Free energy of the Blume–Capel model on a two-dimensional net with coordination 3 and 5

The infinite net has sites A and B in each cell (x,y). The bonds are A–A(0,1), A–B, A–B(−1,0), A–B(0,−1) and their translates, where a bare letter means cell 0. Each site has a spin σ = +1, 0 or −1. The Boltzmann weight has a factor (4/3)^(σᵢσⱼ) for each bond and 6^(σᵢ²) for each site. Z sums these weights on a box of N sites with free boundaries. Bound p = lim (ln Z)/N, which is −βf per site.

Bounds are rounded outwards (lower ones down, upper ones up). Gaps and percentages come from the printed numbers.

Give the states +, 0, − independent probabilities (1/5, 1/15, 11/15) on A; (4/15, 1/15, 2/3) on B. By Gibbs–Bogoliubov, p is at least any state's entropy plus its mean log weight, here 0.7666 + 0.4622 ln(4/3) + (14/15) ln 6, so p ≥ 2.5718.

Order the sites by y, then x, then letter, and write the weight as a product of one factor W per site, which depends on that site and on a few earlier ones, its shield. Summing over the last site turns its W into a number R(shield), and so on backwards, so each site multiplies Z by between min R and max R. Moving a positive factor from some sites in one W to their translates in another leaves p unchanged, and can make R more even. Each site is numbered 0, and its shield 1, 2, … is the first k of its list, but always includes those before the semicolon, with which it interacts.
A: B(−1,0), B(0,−1), A(0,−1); A(1,−1), B(1,−1), A(−1,0), A(2,−1), B(2,−1)
B: A; A(1,−1), B(1,−1), A(2,−1), B(2,−1), A(−1,0), B(−1,0), A(3,−1)
Shield states are listed up to reversing all spins.

With nothing moved, only the sites that interact with site 0 matter.
A: W = (4/3)^(σ₀σ₁ + σ₀σ₂ + σ₀σ₃) · 6^(σ₀²), so R(+++) = 128/9 + 1 + 81/32 = 5113/288, R(++0) = R(+0+) = R(0++) = 32/3 + 1 + 27/8 = 361/24, R(+0−) = R(+−0) = R(0+−) = R(000) = 2×6 + 1 = 13, and otherwise R = 27/2.
B: W = (4/3)^(σ₀σ₁) · 6^(σ₀²), so R(+) = 8 + 1 + 9/2 = 27/2, R(0) = 2×6 + 1 = 13.
Hence 13 × 13 ≤ e^(2p) ≤ 5113/288 × 27/2, and 2.564 ≤ p ≤ 2.740.

At k = 1, move factors from 1 of B to 0 of A and 2,3 of A to 0,1 of B.
A: W = (4/3)^(σ₀σ₁ + σ₀σ₂ + σ₀σ₃) · 6^(σ₀²) · (14/13)^(σ₀²) · (16/17)^(σ₂σ₃), so R(+++) = 14.415 + 0.941 + 2.566 ≈ 17.92, R(++0) = R(+0+) = 16.12, R(++−) = R(+−+) = 15.37, R(+00) = R(0+0) = R(00+) = 14.46, R(+0−) = R(+−0) = R(000) = 13.92, R(+−−) = 4.56 + 0.94 + 8.11 = 13.61, R(0++) = 15.17, R(0+−) = 14.79.
B: W = (4/3)^(σ₀σ₁) · 6^(σ₀²) · (13/14)^(σ₁²) · (17/16)^(σ₀σ₁), so R(+) = 221/28 + 13/14 + 468/119 = 6071/476, R(0) = 2×6 + 1 = 13.
Hence, rounding outwards, 13.61 × 6071/476 ≤ e^(2p) ≤ 17.93 × 13, and 2.578 ≤ p ≤ 2.726.

At k = 2, move factors from 3 of A to 0 of A; 1 of B to 0 of A; 1,3 of A to 0,2 of B and 2,3 of A to 0,1 of B.
A: W = (4/3)^(σ₀σ₁ + σ₀σ₂ + σ₀σ₃) · 6^(σ₀²) · (24/23)^(2σ₀² − σ₃²) · (14/15)^(σ₁σ₃ + σ₂σ₃), so R(+++) = 16.06, R(++0) = 11.614 + 1 + 3.675 ≈ 16.29, R(++−) = 16.07, R(+0+) = R(0++) = 14.57, R(+00) = R(0+0) = 14.61, R(+0−) = R(0+−) = 14.44, R(+−+) = R(+−−) = R(00+) = 8.348 + 0.958 + 4.696 ≈ 14.00, R(+−0) = R(000) = 14.07.
B: W = (4/3)^(σ₀σ₁) · 6^(σ₀²) · (23/24)^(σ₁²) · (15/14)^(σ₀σ₁ + σ₀σ₂), so R(++) = 8.80 + 0.96 + 3.76 = 13.52, R(+0) = 8.21 + 0.96 + 4.03 = 13.20, R(+−) = 7.67 + 0.96 + 4.31 = 12.94, R(0+) = 6.43 + 1 + 5.60 = 13.03, R(00) = 2×6.00 + 1 = 13.00.
Hence, rounding outwards, 14.00 × 12.93 ≤ e^(2p) ≤ 16.29 × 13.52, and 2.599 ≤ p ≤ 2.698.

At k = 3, move factors from 3 of A to 0 of A; 1 of A to 0 of B; 2 of A to 0 of B; 1,2 of A to 0,3 of B; 1,3 of A to 0,2 of B and 2,3 of A to 0,1 of B.
A: W = (4/3)^(σ₀σ₁ + σ₀σ₂ + σ₀σ₃) · 6^(σ₀²) · (27/26)^(σ₀² − σ₁² − σ₂² − σ₃²) · (14/15)^(σ₁σ₂ + σ₁σ₃ + σ₂σ₃), so R(+++) = 10.72 + 0.73 + 1.91 = 13.36, R(++0) = R(+0+) = R(0++) = 9.59 + 0.87 + 3.03 = 13.49, R(++−) = R(+−+) = R(+−−) = 7.95 + 0.96 + 4.47 = 13.38, R(+00) = R(0+0) = R(00+) = 8.00 + 0.96 + 4.50 = 13.46, R(+0−) = R(+−0) = R(0+−) = 2×6.19 + 0.99 = 13.37, R(000) = 2×6.23 + 1 = 13.46.
B: W = (4/3)^(σ₀σ₁) · 6^(σ₀²) · (27/26)^(2σ₀²) · (15/14)^(σ₀σ₁ + σ₀σ₂ + σ₀σ₃), so R(+++) = 10.61 + 1 + 3.95 = 15.56, R(++0) = R(+0+) = 15.13, R(++−) = R(+00) = R(+−+) = 14.77, R(+0−) = R(+−0) = 14.48, R(+−−) = 14.25, R(0++) = 14.06, R(0+0) = R(00+) = 13.97, R(0+−) = R(000) = 2×6.47 + 1 = 13.94.
Hence, rounding outwards, 13.35 × 13.94 ≤ e^(2p) ≤ 13.49 × 15.56, and 2.613 ≤ p ≤ 2.674.

Next, arbitrary moved factors are optimized for each side separately, the lower one by a local search. The upper bound is then the Markov entropy decomposition, which replaces the entropy per site by that of a site given its shield. Gaps are relative to Δ = p − 2.2931, the gain over uniformly random states, which is 0.352 at the midpoint of the best bounds.
k | shield states | p ≥ | p ≤ | gap/Δ | time
1 | 16 | 2.601 | 2.688 | 25% | 0.2 s
2 | 19 | 2.611 | 2.685 | 21% | 0.2 s
3 | 28 | 2.630 | 2.660 | 8.5% | 0.2 s
4 | 82 | 2.633 | 2.658 | 7.1% | 0.3 s
5 | 244 | 2.639 | 2.652 | 3.7% | 0.8 s
6 | 730 | 2.6424 | 2.6491 | 1.9% | 4 s
7 | 2,188 | 2.6439 | 2.6471 | 0.91% | 13 s
8 | 6,562 | 2.6447 | 2.6464 | 0.48% | 35 s

Adding B(1,−1) for B at k = 3 divides the gap by 2.5, while adding A(1,−1) for B at k = 2 removes 15% of it. The Bethe approximation, 2.6353, lies 2.7% of Δ below the best lower bound. At k = 5, the upper bound is 2.740 with nothing moved, 2.729 with one-site factors and 2.652 with pairs, as with all factors.

The local distribution that attains the k = 8 upper bound has, uncertified, ⟨σᵢσⱼ⟩ = 0.310 and ⟨σᵢ²⟩ = 0.936, against 0.231 and 0.933 in the product state. With the weight 6^(σᵢ²) changed to w^(σᵢ²), w = 60/11 gives p ≤ 2.5575 and w = 33/5 gives p ≤ 2.7359. As p is convex in ln w, with slope ⟨σᵢ²⟩, chords to p ≥ 2.6447 prove 0.914 ≤ ⟨σᵢ²⟩ ≤ 0.957, averaged over sites.